Six quantum particles joined as a zigzag strip of four triangles: bounds from springs

Six distinguishable particles of mass 1 move in the three-dimensional continuum at zero total momentum. They are bonded along 12, 13, 23, 24, 34, 35, 45, 46, 56, and H = Σpᵢ²/2mᵢ + Σ_bonds v(r), with ħ = 1. Bound the ground-state energy E for v = −1/√r and v = r.

Bounds are rounded outwards (lower ones down, upper ones up), and the constants in their formulas in the safe direction. Percentages come from the printed numbers.

If the kinetic energy is at least Σap², with each p conjugate to its bond, then E is at least the sum of the lowest levels e(a) of ap² + v. The naive split divides each particle's 1/2m equally among its bonds. Any springs kr²/2 on the bonds give a split that wastes nothing: if their ground state has ⟨r²⟩ = (3/2)D on a bond, then a = kD²/2 and p = Σₗ⟨rₗ·r⟩pₗ/⟨r²⟩ (optimized Hall–Post). In the tables D, a and e are rounded down in turn, and sums count each bond of a row. For k = 1 the normal modes' z = ω² solve (z − 3)(z − 5)(z³ − 10z² + 29z − 22) = 0, and are 1.19, 3, 3.47, 5, 5.34, so Σω = ΣD ≈ 9.23.
bonds | naive a | D | a
12, 56 | 1/4 + 1/6 = 5/12 | 1.098596 | 0.603456
13, 46 | 1/4 + 1/8 = 3/8 | 1.074735 | 0.577527
23, 45 | 1/6 + 1/8 = 7/24 | 0.962286 | 0.462997
24, 35 | 1/6 + 1/8 = 7/24 | 1.015840 | 0.515965
34 | 1/8 + 1/8 = 1/4 | 0.928869 | 0.431398

For v = −1/√r, scaling gives e(a) ≥ −0.438042/a^(1/3). The best springs obey k ∝ 1/D^(5/4), solved by iteration (0.05 s) and rounded.
bond | naive e | e at k = 1 | tuned k | D | a | e
12 (×2) | −0.5865 | −0.51837 | 0.72 | 1.2639 | 0.5750 | −0.52678
13 (×2) | −0.6075 | −0.52601 | 0.74 | 1.2270 | 0.5570 | −0.53240
23 (×2) | −0.6606 | −0.56623 | 0.92 | 1.0310 | 0.4889 | −0.55605
24 (×2) | −0.6606 | −0.54615 | 0.87 | 1.0847 | 0.5118 | −0.54763
34 | −0.6954 | −0.57973 | 1 | 0.9680 | 0.4685 | −0.56401
Summing over bonds gives E ≥ −5.7258 (naive), −4.89325 (k = 1) and −4.88973 (tuned k). Parabolas α + 0.0455 kr²/2 that touch v lie above it, so envelope theory gives Σα + (3/2)Σω ≤ −6.7086 + 12.5834 × √0.0455, and E ≤ −4.0244. A Gaussian with variances sD has ⟨H⟩ ≤ 3.1459/s − 7.5159/s^(1/4), so E ≤ −4.7471 at s = 1.99. Write it as exp(−ρ²/4s). Any function of this hyperradius ρ sees at most −0.83891∇² − 14.475/√ρ in 15 dimensions, the operator that reproduces those terms, so E ≤ −4.7778. A sum of 50 Gaussians reaches −4.8281 (11 s).
Thus −4.88973 ≤ E ≤ −4.8281. Relative to the best upper bound, the three splits fall short by 19%, 1.3% and 1.3%, and the envelope misses by 17%. Tuning the springs closes 5% of the gap left at k = 1.

For v = r, scaling gives e(a) ≥ 2.3381 a^(1/3). The best springs obey k ∝ 1/√D, solved by iteration (0.04 s) and rounded.
bond | naive e | e at k = 1 | tuned k | D | a | e
12 (×2) | 1.746 | 1.97580 | 0.91 | 1.143592 | 0.595050 | 1.96659
13 (×2) | 1.686 | 1.94709 | 0.92 | 1.115452 | 0.572347 | 1.94125
23 (×2) | 1.550 | 1.80879 | 0.98 | 0.982102 | 0.472616 | 1.82123
24 (×2) | 1.550 | 1.87529 | 0.95 | 1.038191 | 0.511974 | 1.87044
34 | 1.472 | 1.76667 | 1 | 0.941317 | 0.443038 | 1.78242
Summing over bonds gives E ≥ 14.536 (naive), 16.98061 (k = 1) and 16.98144 (tuned k). Parabolas α + 0.794 kr²/2 that touch v lie above it, so envelope theory gives Σα + (3/2)Σω ≤ 5.994 + 13.459 × √0.794, and E ≤ 17.987. A Gaussian with variances sD has ⟨H⟩ ≤ 3.3648/s + 14.747 √s, so E ≤ 17.031 at s = 0.593. Functions of its hyperradius see at most −0.89728∇² + 3.8717 ρ in 15 dimensions, so E ≤ 17.018. A sum of 50 Gaussians reaches 17.001 (14 s).
Thus 16.98144 ≤ E ≤ 17.001. Relative to the best upper bound, the three splits fall short by 14%, 0.12% and 0.12%, and the envelope misses by 5.8%. Tuning the springs closes 4% of the gap left at k = 1.